A donor in a parabolic well and a perpendicular magnetic field

The confinement has ω_z = 2, and B = 3 lies along z. In effective atomic units and without spin, H = ½(p + A)² + 2z² − 1/r, with A = (−1.5y, 1.5x, 0). Enclose E, the lowest level with L_z = m = −3 and even parity under z → −z, in the 3D continuum.

Bounds, including intermediate ones, are rounded outwards (lower ones down, upper ones up). Gaps and percentages come from the printed numbers.

In this sector H = H₀ − 1/r with H₀ = ½p² + 1.125ρ² + 2z² − 4.5, where ρ² = x² + y². Its transverse frequency is 1.5. Its spectrum in the sector starts at E₀ = 4·1.5 + 0.5·2 − 4.5 = 2.5.

Dropping the harmonic terms leaves the Coulomb level n = 4, so E ≥ −1/32 − 4.5. By the diamagnetic inequality, 0.235(p + A)² − 1/r ≥ −0.5/0.47. The rest of H is at least 1.5230, so E ≥ 0.4591. The tangent 1.125ρ² ≥ 4.4237 − 4.34875/ρ² turns |m| = 3 into 0.55 and n into 1.55, so dropping the well in z, E ≥ −0.2845. Giving 0.046p² to the attraction puts its level n = 4 at −0.03125/0.092. Then H₀ − 0.046p² starts at 7·√0.908 − 4.5 ≥ 2.1702. Together, E ≥ 1.8305. From above, the trial function r³ e^(−λr) with nℓ = 4f has ⟨H⟩ = 0.5λ² − 0.25λ − 4.5 + 27.5/λ², and λ = 2.8 gives E ≤ 2.2277.

To prove E ≥ ε, show that H − ε has no negative eigenvalue. For a share t of the kinetic energy, write H − ε = [t(p² + λ²)/2 − 1/r] + W. The bracket is diagonal in the Sturmians, which are Coulomb functions with the common exponent λ and ⟨1/r⟩ = 1. Its entries are tλn − 1, with n = radial nodes + ℓ + 1, so only the first few are negative. If W ≥ 0, then W ≥ WP(PWP)⁻¹PW for any projector P (Aronszajn), and with P on a few Sturmians that leaves a finite matrix. For one function φ, with w = ⟨s, Wφ⟩ on each Sturmian s, the determinant changes sign, so that one negative eigenvalue is lifted, if ⟨φ, Wφ⟩ + Σw²/(tλn − 1) < 0. Sturmians left out of a table have w = 0.

Take t = 0.08083, λ = 3 and ε = 1.8467. Then H₀ − 0.040415p² starts at 7·√0.91917 − 4.5 ≥ 2.2111. That is at least ε + tλ²/2 = 2.210435, so W ≥ 0. For the single Sturmian φ with nℓ = 4f,
  Wφ = [11.03004/r − 10.8467 + 1.125ρ² + 2z²]φ.
The table has each operator's element between s and φ at λ = 1. By scaling, w is their sum with the weights −10.8467/3 ≈ −3.61557, 1.125/3³ ≈ 0.0416667 and 2/3³ ≈ 0.0740741, plus 11.03004 for s = φ.
s (nℓ) | overlap | ρ² | z² | w | tλn − 1 | w²/(tλn − 1)
4f | 4 | 80 | 10 | 0.64184 | −0.03004 | −13.714
5f | −√2 | −60√2 | −15√2/2 | 0.79198 | 0.21245 | 2.9524
6f | 0 | 40 | 5 | 2.0370 | 0.45494 | 9.1207
6h | 0 | −8√5 | 8√5 | 0.57972 | 0.45494 | 0.73872
7f | 0 | −4√30/3 | −√30/6 | −0.37191 | 0.69743 | 0.19832
7h | 0 | 4√15/3 | −4√15/3 | −0.16735 | 0.69743 | 0.040156
The last column and ⟨φ, Wφ⟩ = 0.64184 add up to −0.022 < 0. That lifts the bracket's only negative entry, so E ≥ 1.8467.

Now P takes all Sturmians with n ≤ N. The upper bound is Rayleigh–Ritz's in the same shells, with its own λ, and both are checked in interval arithmetic.
N | functions | λ | t | lower | upper | gap/binding | seconds, given λ
4 | 1 | 3 | 0.081 | 1.846 | 2.23 | 0.59 | 0.02
5 | 2 | 4 | 0.05643 | 1.848 | 1.99 | 0.22 | 0.02
6 | 4 | 3.5 | 0.06712 | 1.8498 | 1.894 | 0.068 | 0.01
8 | 9 | 3.5 | 0.06709 | 1.85018 | 1.8561 | 0.0091 | 0.02
10 | 16 | 3.5 | 0.06709 | 1.850182 | 1.85070 | 8.0e-4 | 0.02
13 | 30 | 3.5 | 0.06708 | 1.850206 | 1.8502579 | 8.0e-5 | 0.03
17 | 56 | 6 | 0.03018 | 1.85025384 | 1.85025432 | 7.4e-7 | 0.04
The binding energy obeys 0.64974568 ≤ E₀ − E ≤ 0.64974616, and relative gaps use its lower end. The earlier lower bounds fall short of the best upper one by 982% (free atom), 214% (diamagnetic inequality), 329% (tangent), 3.0% (shared kinetic energy) and 0.55% (one-function projection).

Keeping only the lowest angular momenta, at N = 13 and the same λ, with t searched afresh:
max ℓ | its weight in ψ at N = 17 (uncertified) | lower | upper
3 | 0.99207 | 1.8500 | 1.883
5 | 0.00786 | 1.850182 | 1.85079
7 | 6.9e-5 | 1.850203 | 1.850265
9 | 5.6e-7 | 1.850206 | 1.8502579

The best Ritz function's moments (uncertified), with the first trial's in brackets, are ⟨1/r⟩ ≈ 0.659 (0.700), ⟨ρ²⟩ ≈ 2.54 (2.55) and ⟨z²⟩ ≈ 0.242 (0.319).

Varying a factor on the confining frequencies:
factor | E₀ | binding at least | at most
0.3 | 1.8 | 0.60159 | 0.60160
0.7 | 2.2 | 0.63790 | 0.63797
1 | 2.5 | 0.64974 | 0.64975
1.4 | 2.9 | 0.65893 | 0.65894

The sector's lowest level of H + gρ² is concave in g, and its slope is the mean ⟨ρ²⟩. So the chords between lower bounds at ±g and E ≤ 1.85025432 enclose that mean.
g | lower at g | lower at −g | mean ≥ | ≤
0.3 | 2.56791865 | 1.03201102 | 2.39 | 2.73
0.03 | 1.92589796 | 1.77362581 | 2.521 | 2.555
0.003 | 1.85786189 | 1.84263595 | 2.5358 | 2.5395
The magnetic moment is −dE/dB = 1.5 − 0.75⟨ρ²⟩, so it lies between −0.4047 and −0.4018.